Certified correlations of the spin-½ Heisenberg two-leg ladder with ring exchange

Each cell n ∈ ℤ has spins aₙ and bₙ of length ½ (ħ = 1), and

H = Σₙ [aₙ·aₙ₊₁ + bₙ·bₙ₊₁ + 2 aₙ·bₙ + 0.1 R(aₙ, bₙ, bₙ₊₁, aₙ₊₁)],

where R is the cyclic permutation of four spins plus its inverse. Bound the mean of O = aₙ·bₙ, averaged over n, in every ground state, and then other correlations.

Bounds, including those on probabilities, are rounded outwards (lower ones down, upper ones up). Widths and probabilities come from the printed bounds.

The spectrum of O runs from −0.75 to 0.25. A matrix-product state of bond dimension χ = 48 has energy at most U = −1.5864 per cell. A ground state of H is a trial state for H + tΣₙO, so if that operator's energy is at least L(t), then t⟨O⟩ ≥ L(t) − U.

For t = 1, that operator is the sum of the translates of

K = 0.65 a₂·a₃ + 0.35 a₃·a₄ + 0.35 b₁·b₂ + 0.65 b₂·b₃ + 1.5 a₂·b₂ + 1.5 a₃·b₃ + 0.1 R(a₂, b₂, b₃, a₃).

The sectors of K begin at −2.241 for total spin 0, −2.270 for 1, −1.197 for 2 and 1.45 for 3. So ⟨O⟩ ≥ (−2.270 + 1.5864)/1 ≥ −0.684.

For t = −0.5, take

K = 0.65 a₂·a₃ + 0.35 a₃·a₄ + 0.35 b₁·b₂ + 0.65 b₂·b₃ + 0.75 a₂·b₂ + 0.75 a₃·b₃ + 0.1 R(a₂, b₂, b₃, a₃).

The sectors of K begin at −1.233 for total spin 0, −1.355 for 1, −0.827 for 2 and 1.075 for 3. So ⟨O⟩ ≤ (−1.355 + 1.5864)/(−0.5) ≤ −0.462.

Averaged over translations, any state's density matrix on the consecutive sites b₁, a₂, b₂, a₃, b₃, a₄, b₄, a₅, b₅, a₆ (written b₁…a₆) has equal marginals on its first and last eight spins. Minimizing the energy over all such matrices, at round values of t picked with hindsight from the optimization below, gives:

t | L(t) | ⟨O⟩
−0.5 | −1.313 | ≤ −0.546
−0.2 | −1.4724 | ≤ −0.570
−0.1 | −1.5306 | ≤ −0.558
0.1 | −1.6528 | ≥ −0.664
0.2 | −1.7163 | ≥ −0.650
0.5 | −1.914 | ≥ −0.656

With t optimized for each side (in places only coarsely), and shown rounded, the interval closes as follows. Each row rests on separate certificates, which are not printed. Widths are fractions of the operator's spectral range.

best cluster tried of each length, by L(0) | L(0) | best t found (lower, upper) | ⟨O⟩ | width | time
a₁…b₂ | −1.80001 | 3.66, −1.12 | −0.728 to −0.138 | 59% | 0.5 s
a₁…a₃ | −1.649 | 1.23, −0.5019 | −0.696 to −0.327 | 37% | 0.07 s
b₁…a₄ | −1.619 | 0.81, −0.49 | −0.683 to −0.465 | 22% | 0.1 s
a₁…a₄ | −1.610 | 0.64, −0.428 | −0.674 to −0.490 | 18% | 0.1 s
a₁…b₄ | −1.610 | 0.64, −0.428 | −0.674 to −0.490 | 18% | 0.2 s
a₁…a₅ | −1.5960 | 0.39, −0.29 | −0.659 to −0.541 | 12% | 0.3 s
b₁…a₆ | −1.5909 | 0.25, −0.205 | −0.649 to −0.570 | 7.9% | 2 s

Without any U, b₁…a₆ allows −0.75 to 0.25; with U = −0.99999 (χ = 1), −0.75 to −0.038; with U = −1.469 (χ = 2), −0.744 to −0.366; with U = −1.575 (χ = 4), −0.678 to −0.530.

The same method bounds other means. The last two columns, from the density matrix that gives L(0) and from the trial state, are uncertified.

operator | spectral range | proved on b₁…a₆ | width | at L(0) | trial state
aₙ·aₙ₊₁ | 1 | −0.280 to −0.209 | 7.1% | −0.245 | −0.236
aₙ·bₙ | 1 | −0.649 to −0.570 | 7.9% | −0.611 | −0.621
R(aₙ, bₙ, bₙ₊₁, aₙ₊₁) | 4 | 1.075 to 1.343 | 6.7% | 1.230 | 1.273
bₙ·aₙ₊₁ | 1 | 0.163 to 0.204 | 4.1% | 0.185 | 0.178
bₙ·aₙ₊₂ | 1 | −0.167 to −0.076 | 9.1% | −0.121 | −0.099
aₙ·aₙ₊₂ | 1 | 0.076 to 0.149 | 7.3% | 0.114 | 0.094
bₙ·aₙ₊₃ | 1 | 0.032 to 0.139 | 11% | 0.093 | 0.048
aₙ·aₙ₊₃ | 1 | −0.158 to −0.037 | 12% | −0.098 | −0.050
bₙ·aₙ₊₄ | 1 | −0.171 to −0.007 | 16% | −0.123 | −0.026

These averages over n have consequences. The spins aₙ and bₙ are entangled for at least some n, as −0.57 < −0.25, the limit for separable states, and form a singlet with mean probability 82.0 to 89.9%.